A one-dimensional mixture of four Bose gases and one Fermi gas with contact repulsion

Spinless particles fill an infinite line, with ħ = 1, total density 1 and pair potentials λc δ(x − x′). We bound the ground-state energy per particle, E, at λ = 0.05, 0.1, 1 and 10.

Species | Density | Mass | c with A | c with B | c with C | c with D | c with E
A (boson) | 0.1 | 1 | 5 | 4 | 1 | 2 | 3
B (boson) | 0.2 | 1 | 4 | 4 | 1 | 0 | 3
C (boson) | 0.2 | 1 | 1 | 1 | 2 | 1 | 1
D (boson) | 0.4 | 1 | 2 | 0 | 1 | 3 | 1
E (fermion) | 0.1 | 1 | 3 | 3 | 1 | 1 | –

Bounds on E and e(γ) are rounded outwards (lower ones down, upper ones up). Gaps come from the printed numbers.

A Lieb–Liniger gas of density n, inverse mass μ and coupling g has the energy density μn³e(γ)/2, with γ = g/(μn). Here e rises from γ at weak coupling to π²/3, and is enclosed from its integral equation, at the unrounded γ. The lowest state of any symmetry is bosonic, so this is a lower bound for any set of species that share μ and g. Split H into such pieces, where the μ's of those that hold a species add to at most its 1/mass, and the g's of those that hold a pair to at most its λc. The pieces' energies add to a lower bound. Like fermions never meet, so their coupling counts as ∞.

λ | Piece | n | μ | g | γ | e(γ) ≥ | Energy
0.05 | ABCE | 0.6 | 0.11 | 0.025 | 0.379 | 0.2890 | 0.00343
0.05 | ACDE | 0.8 | 0.15 | 0.0248 | 0.207 | 0.1695 | 0.00651
0.05 | ABE | 0.4 | 0.3 | 0.1002 | 0.835 | 0.5556 | 0.00533
0.05 | ACD | 0.7 | 0.0028 | 0.0002 | 0.102 | 0.08888 | 0.00004
0.05 | BCE | 0.5 | 0.0026 | 0.0002 | 0.154 | 0.1297 | 0.00002
0.05 | AB | 0.3 | 0.076 | 0.025 | 1.10 | 0.6854 | 0.00070
0.05 | AD | 0.5 | 0.3612 | 0.0748 | 0.414 | 0.3120 | 0.00704
0.05 | BC | 0.4 | 0.39 | 0.0248 | 0.159 | 0.1337 | 0.00167
0.05 | BE | 0.3 | 0.091 | 0.0244 | 0.894 | 0.5860 | 0.00072
0.05 | CD | 0.6 | 0.339 | 0.0248 | 0.122 | 0.1048 | 0.00384
0.05 | DE | 0.5 | 0.147 | 0.0252 | 0.343 | 0.2652 | 0.00244
0.05 | B | 0.2 | 0.0304 | 0.0004 | 0.0658 | 0.05890 | 0.00001
0.05 | C | 0.2 | 0.0056 | 0.0002 | 0.179 | 0.1486 | 3×10⁻⁶
0.05 | E | 0.1 | 0.1994 | ∞ | ∞ | 3.289 | 0.00033
So E ≥ 0.0320. Unused coupling: AB 0.0498, AD 0.0002, BE 0.0002, CD 0.0002, DD 0.0002.
0.1 | ABCE | 0.6 | 0.13 | 0.05 | 0.641 | 0.4494 | 0.00631
0.1 | ACDE | 0.8 | 0.17 | 0.05 | 0.368 | 0.2817 | 0.01226
0.1 | ABE | 0.4 | 0.31 | 0.2 | 1.61 | 0.9074 | 0.00900
0.1 | AB | 0.3 | 0.058 | 0.05 | 2.87 | 1.318 | 0.00103
0.1 | AD | 0.5 | 0.325 | 0.15 | 0.923 | 0.6009 | 0.01221
0.1 | BC | 0.4 | 0.36 | 0.05 | 0.347 | 0.2681 | 0.00309
0.1 | BE | 0.3 | 0.133 | 0.05 | 1.25 | 0.7571 | 0.00136
0.1 | CD | 0.6 | 0.322 | 0.05 | 0.259 | 0.2072 | 0.00721
0.1 | DE | 0.5 | 0.182 | 0.05 | 0.549 | 0.3959 | 0.00450
0.1 | E | 0.1 | 0.075 | ∞ | ∞ | 3.289 | 0.00012
So E ≥ 0.0570. Unused coupling: AB 0.1.
1 | ACDE | 0.8 | 0.5 | 1 | 2.50 | 1.211 | 0.1550
1 | ABE | 0.4 | 0.27 | 2 | 18.5 | 2.686 | 0.0232
1 | AD | 0.5 | 0.227 | 1 | 8.81 | 2.219 | 0.0315
1 | BC | 0.4 | 0.5 | 1 | 5.00 | 1.768 | 0.0283
1 | BE | 0.3 | 0.227 | 1 | 14.7 | 2.559 | 0.0078
1 | A | 0.1 | 0.003 | 1 | 3330 | 3.285 | 5×10⁻⁶
1 | D | 0.4 | 0.273 | 1 | 9.16 | 2.247 | 0.0196
1 | E | 0.1 | 0.003 | ∞ | ∞ | 3.289 | 5×10⁻⁶
So E ≥ 0.265. Unused coupling: AB 2.
10 | ACDE | 0.8 | 1 | 10 | 12.5 | 2.461 | 0.6300
10 | B | 0.2 | 1 | 40 | 200 | 3.225 | 0.0129
So E ≥ 0.642. Unused coupling: AA 40, AB 40, AD 10, AE 20, BC 10, BE 30, CC 10, DD 20.

From above, a group of species shares one Lieb–Liniger wavefunction, with μ averaged over its particles and g over its pairs. Groups that overlap are independent, and add the mean field λc n n′ for each two of their species. Separate domains divide the line; n is then the density inside one, and its energy is weighted by its share.

λ | Group | Domain (share) | n | μ | g | γ | e(γ) ≤ | Energy
0.05 | AB | 1 (1) | 0.3 | 1 | 37/180 | 0.685 | 0.4745 | 0.00641
0.05 | C | 1 (1) | 0.2 | 1 | 0.1 | 0.500 | 0.3660 | 0.00146
0.05 | D | 1 (1) | 0.4 | 1 | 0.15 | 0.375 | 0.2866 | 0.00917
0.05 | E | 1 (1) | 0.1 | 1 | ∞ | ∞ | 3.290 | 0.00165
Mean field adds 0.01850, so E ≤ 0.0372.
0.1 | AB | 1 (1) | 0.3 | 1 | 37/90 | 1.37 | 0.8083 | 0.01091
0.1 | C | 1 (1) | 0.2 | 1 | 0.2 | 1.00 | 0.6393 | 0.00256
0.1 | D | 1 (1) | 0.4 | 1 | 0.3 | 0.750 | 0.5103 | 0.01633
0.1 | E | 1 (1) | 0.1 | 1 | ∞ | ∞ | 3.290 | 0.00165
Mean field adds 0.03700, so E ≤ 0.0685.
1 | AE | 1 (0.46) | 10/23 | 1 | ∞ | ∞ | 3.290 | 0.0622
1 | C | 1 (0.46) | 10/23 | 1 | 2 | 4.60 | 1.700 | 0.0321
1 | B | 2 (0.54) | 10/27 | 1 | 4 | 10.8 | 2.365 | 0.0324
1 | D | 2 (0.54) | 20/27 | 1 | 3 | 4.05 | 1.595 | 0.1750
Mean field adds 0.0870, so E ≤ 0.389.
10 | AC | 1 (0.36) | 5/6 | 1 | 170/9 | 22.7 | 2.782 | 0.2898
10 | B | 2 (0.51) | 20/51 | 1 | 40 | 102 | 3.165 | 0.0487
10 | D | 2 (0.51) | 40/51 | 1 | 30 | 38.3 | 2.973 | 0.3658
10 | E | 3 (0.13) | 10/13 | 1 | ∞ | ∞ | 3.290 | 0.0973
So E ≤ 0.802.

Method | λ = 0.05 | λ = 0.1 | λ = 1 | λ = 10
E ≥, pieces of one species (0.05 s per λ) | 0.0154 | 0.0256 | 0.090 | 0.128
E ≥, pieces of up to two species (0.2 s) | 0.0264 | 0.0465 | 0.197 | 0.338
E ≥, pieces of up to three species (0.4 s) | 0.0318 | 0.0567 | 0.259 | 0.508
E ≥, pieces of up to four species (0.3 s) | 0.0320 | 0.0570 | 0.265 | 0.642
E ≥, pieces of up to five species (0.3 s) | 0.0320 | 0.0570 | 0.265 | 0.642
E ≤, all independent | 0.0380 | 0.0707 | 0.541 | 4.629
E ≤, one group | 1.6450 | 1.6450 | 1.645 | 1.645
E ≤, all apart | 0.0964 | 0.1616 | 0.740 | 1.465
E ≤, best grouping | 0.0372 | 0.0685 | 0.389 | 0.802
best gap/upper bound | 14% | 17% | 32% | 20%